Bosons at fillings 1, 3 and 20 of the lowest Landau level, with softened Coulomb repulsion and a contact force

Spinless bosons on the infinite plane are confined to the lowest Landau level, with ν particles per flux quantum. Lengths are in magnetic lengths. The Coulomb law is softened over a length 1. The pair potential is v(r) = 5 × 1/√(r² + 1), with transform v̂(k) = 5 × 2π exp(−k)/k. A contact force adds the pseudopotential V₀ = 1. We bound ε, the least interaction energy per particle less the uniform mean field, in this projected model.

Bounds are rounded outwards: lower ones and their terms down, and upper ones (the trial states' energies) up. Gaps and percentages come from the printed numbers.

The guiding centres Rⱼ have a structure factor s = ⟨|Σⱼ exp(ik·Rⱼ)|²⟩/N ≥ 0, averaged over angles and without the mean density's peak. Write x = k² and [f] = ∫s f exp(−x/2) dx. A particle has on average aₘ = 2ν − 2(−1)ᵐ + [Lₘ] ≥ 0 partners of relative angular momentum m, with Laguerre's Lₘ(x). The statistics make aₘ = 0 for odd m. With U = 1 + v̂/(4π), ε = ε₀ + [U]/2, where ε₀ = −½∫U exp(−x/2) dx = −2.640, rounded down. Since s ≥ 0, any W ≤ U has [W] ≤ [U]. A certificate is a W whose moment the constraints bound from below. Interval arithmetic proves each inequality for all x > 0.

ν = 1.
W = −0.19L₁ + 0.03L₃ = −0.16 + 0.1x + 0.09x²/2 − 0.03x³/6 ≤ U

x | 0.5 | 1 | 2 | 4 | 7.4 | 10 | 15
U | 2.743 | 1.920 | 1.430 | 1.169 | 1.061 | 1.033 | 1.013
W | −0.099 | −0.020 | 0.180 | 0.640 | 1.018 | 0.340 | −5.410

So [W] = 0.32 + 0.32ν, and ε ≥ −2.640 + 0.320 = −2.320.

ν = 3. Use the same certificate.

So [W] = 0.32 + 0.32ν, and ε ≥ −2.640 + 0.640 = −2.000.

ν = 20. Use the same certificate.

So [W] = 0.32 + 0.32ν, and ε ≥ −2.640 + 3.360 = 0.720.

From above, a condensate with one vortex in each cell of area 2π has ε = νΣU(G²) exp(−G²/2), over nonzero reciprocal vectors. The triangular lattice's first shells, of six each, have G² = 4π/√3 times 1, 3 and 4, where U = 1.063, 1.005 and 1.002. The table sums all shells, unrounded.

State | ν = 1 | ν = 3 | ν = 20
triangular vortex lattice | 0.17 | 0.51 | 3.40
square vortex lattice | 0.20 | 0.59 | 3.90

Optimized lower bounds follow, first from the pair constraints up to a given m, and last with one group of them left out.

Constraints | ν = 1 | ν = 3 | ν = 20 | Time
s ≥ 0 alone | −2.64 | −2.64 | −2.64 | –
m ≤ 1 | −2.64 | −2.64 | −2.64 | 0.02 s
m ≤ 3 | −2.31 | −1.98 | 0.85 | 0.03 s
m ≤ 5 | −2.27 | −1.94 | 0.94 | 0.04 s
m ≤ 7 | −2.27 | −1.94 | 0.94 | 0.06 s
m ≤ 11 | −2.26 | −1.93 | 0.95 | 0.06 s
m ≤ 15 | −2.26 | −1.93 | 0.96 | 0.09 s
m ≤ 19 | −2.26 | −1.93 | 0.96 | 0.1 s
m ≤ 19 without the statistics' zeros | −2.64 | −2.64 | −2.64 | –
m ≤ 19 without aₘ ≥ 0 | −2.30 | −1.97 | 0.92 | –

With gaps relative to |ε₀|:
At ν = 1, −2.26 ≤ ε ≤ 0.17 (92%).
At ν = 3, −1.93 ≤ ε ≤ 0.51 (92%).
At ν = 20, 0.96 ≤ ε ≤ 3.40 (92%).

The first amplitudes at the relaxations' optima are uncertified, and 0 means under 0.0005.

m | 0 | 2 | 4 | 6
pseudopotential Vₘ | 3.73 | 1.55 | 1.17 | 0.978
ν = 1: aₘ with pair constraints | 0.72 | 7.38 | 0 | 4.36
in the best trial state | 2.32 | 6.13 | 0 | 8.57
ν = 3: aₘ with pair constraints | 5.35 | 19.71 | 0 | 20.59
in the best trial state | 6.96 | 18.39 | 0 | 25.71
ν = 20: aₘ with pair constraints | 44.77 | 123.97 | 0 | 165.88
in the best trial state | 46.38 | 122.63 | 0 | 171.42